Ground-state bootstrap of coupled anharmonic modes

On the whole of ℝ², with ħ = 1, H = 0.5p_x² + 0.125p_y² + V and
  V = 0.5x² + 0.5x⁴ + y² + 0.5y⁴ − 0.25x³y.
Bound the ground energy E₀ on both sides.

Bounds, including derived ones, are rounded outwards (lower ones down, upper ones up). Widths, growth factors and percentages come from the printed numbers, and keep two significant digits.

The ground state is invariant under (x, y) → (−x, −y). The partial derivatives of V are
  V_x = 2x³ − 0.75x²y + x
  V_y = −0.25x³ + 2y³ + 2y
Stationarity, ⟨[H, O]⟩ = 0, gives
  O = xp_x: ⟨p_x²⟩ = 2⟨x⁴⟩ − 0.75⟨x³y⟩ + ⟨x²⟩
  O = yp_y: ⟨p_y²⟩ = −⟨x³y⟩ + 8⟨y⁴⟩ + 8⟨y²⟩
  O = 0.25xp_y − yp_x: (−⟨x⁴⟩ − 32⟨x³y⟩ + 12⟨x²y²⟩ + 8⟨xy³⟩ − 8⟨xy⟩)/16 = 0
So E₀ = ⟨ε⟩, with ε = 1.5x⁴ − 0.75x³y + 1.5y⁴ + x² + 2y².

Every state has ⟨O†O⟩ ≥ 0, and the ground state also has ⟨O†[H, O]⟩ ≥ 0, as O cannot lower its energy. For O = ∂_x + W, with a polynomial W, these are ⟨P⟩ ≥ 0 and ⟨N⟩ ≥ 0, where
  P = xV_x + W² − W_x, N = ½V_xx − 2WV_x + 0.5W_x² + 0.125W_y², and likewise in the other variables, with their own ⟨p²⟩ from above as the first term of P.

From below:
  O = ∂_x + 1.3x: P₁ = 2x⁴ − 0.75x³y + 2.69x² − 1.3
  O = ∂_y + 3y: P₂ = −x³y + 8y⁴ + 17y² − 3
  ε − 0.5P₁ − 0.125P₂ = 0.5x⁴ − 0.25x³y + 0.5y⁴ − 0.345x² − 0.125y² + 1.025
This equals 0.93 + vᵀGv, where the positive pivots of G's Gaussian elimination show that it is a sum of squares:
  v = (y², xy, x², 1), G = [0.5, 0, −0.1, −0.0625; 0, 0.2, −0.125, 0; −0.1, −0.125, 0.5, −0.1725; −0.0625, 0, −0.1725, 0.095], pivots ≈ 0.50, 0.20, 0.40, 0.0020
Hence E₀ ≥ 0.93.

From above:
  O = ∂_x + 2x − 0.05y: N₃ = −8x⁴ + 3.2x³y − 0.075x²y² − x² − 0.65xy + 2.5003125
  O = ∂_y − 0.05x + 3.5y: N₄ = −0.025x⁴ + 1.75x³y + 0.2xy³ − 14y⁴ + 0.2xy − 11y² + 2.5325
  −ε − 0.29N₃ − 0.16N₄ = 0.824x⁴ − 0.458x³y + 0.02175x²y² − 0.032xy³ + 0.74y⁴ − 0.71x² + 0.1565xy − 0.24y² − 1.130290625
This equals −1.33 + vᵀGv:
  v = (y², xy, x², 1), G = [0.74, −0.016, −0.06, −0.12; −0.016, 0.14175, −0.229, 0.07825; −0.06, −0.229, 0.824, −0.355; −0.12, 0.07825, −0.355, 0.199709375], pivots ≈ 0.74, 0.14, 0.44, 0.0084
Hence E₀ ≤ 1.33.

Give weight 1 to x and y and weight 2 to each momentum. Both conditions, for all O up to a total weight, and stationarity, for products of two such O, form a semidefinite program in the moments. Its least and greatest ⟨H⟩ bound E₀, and its duals are checked exactly. The width between the bounds is relative to the zero-point energy, E₀ − min V ≈ 1.09.

constraints | free moments | lower | upper | width | seconds
⟨V⟩ with position moments only | 8 | −0.0001 | none | — | 0.02
weight 2, without ⟨O†[H, O]⟩ ≥ 0 | 7 | 0.956 | none | — | 0.02
weight 2 (8 operators) | 7 | 0.956 | 1.302 | 0.32 | 0.04
weight 3 (16 operators) | 15 | 1.08580 | 1.0962 | 0.0095 | 0.07
weight 4 (30 operators) | 24 | 1.0864900 | 1.08660 | 1.0×10⁻⁴ | 0.2
weight 5 (50 operators) | 39 | 1.08649231 | 1.08649239 | 7.3×10⁻⁸ | 0.6

Trial states give E₀ ≤ 1.08747 (Hartree product) and E₀ ≤ 1.08649233 (44 oscillator states a variable). The bootstrap's upper bound passes the first at weight 4.

With constraints left out at weight 4, each bound's distance from the opposite end of the best interval, [1.08649231, 1.08649233], grows by the factor in brackets:

restriction | lower | upper
momenta appear in no product | 1.0841 (×1000) | 1.301 (×2000)
no product of two momenta | 1.086473 (×8.3) | 1.08660 (×1.0)
no O above weight 2 mixes variables | 1.08623 (×110) | 1.0877 (×11)
⟨O†[H, O]⟩ ≥ 0 only to weight 3, stationarity kept | 1.08580 (×300) | 1.0962 (×90)
no O of weight 4 acts on x | 1.08585 (×280) | 1.0953 (×82)

The same constraints bound other means. The further columns are uncertified.

mean of | certified at weight 4 | a loose optimum at weight 2, without ⟨O†[H, O]⟩ ≥ 0 | Hartree product state
x² | [0.30648, 0.30678] | 0.38 | 0.31
y² | [0.14859, 0.14861] | 0.16 | 0.15
xy | [0.007717, 0.007736] | 0.0057 | 0 within 10⁻⁴
x⁴ | [0.26203, 0.26228] | 0.15 | 0.26
p_x² | [0.82493, 0.82516] | 0.66 | 0.83

The covariance of x and y is in [0.007717, 0.007736], so they are correlated. O = 0.03x + y has zero mean, ⟨O[H, O]⟩ ≤ 0.1255 and ⟨O²⟩ ≥ 0.1493, so E₁ − E₀ ≤ 0.841 (diagonalization gives 0.839). A Gaussian with variances 0.3 and 0.15 gives E₀ ≤ 1.09375, above the best upper bound by 0.67% of the zero-point energy.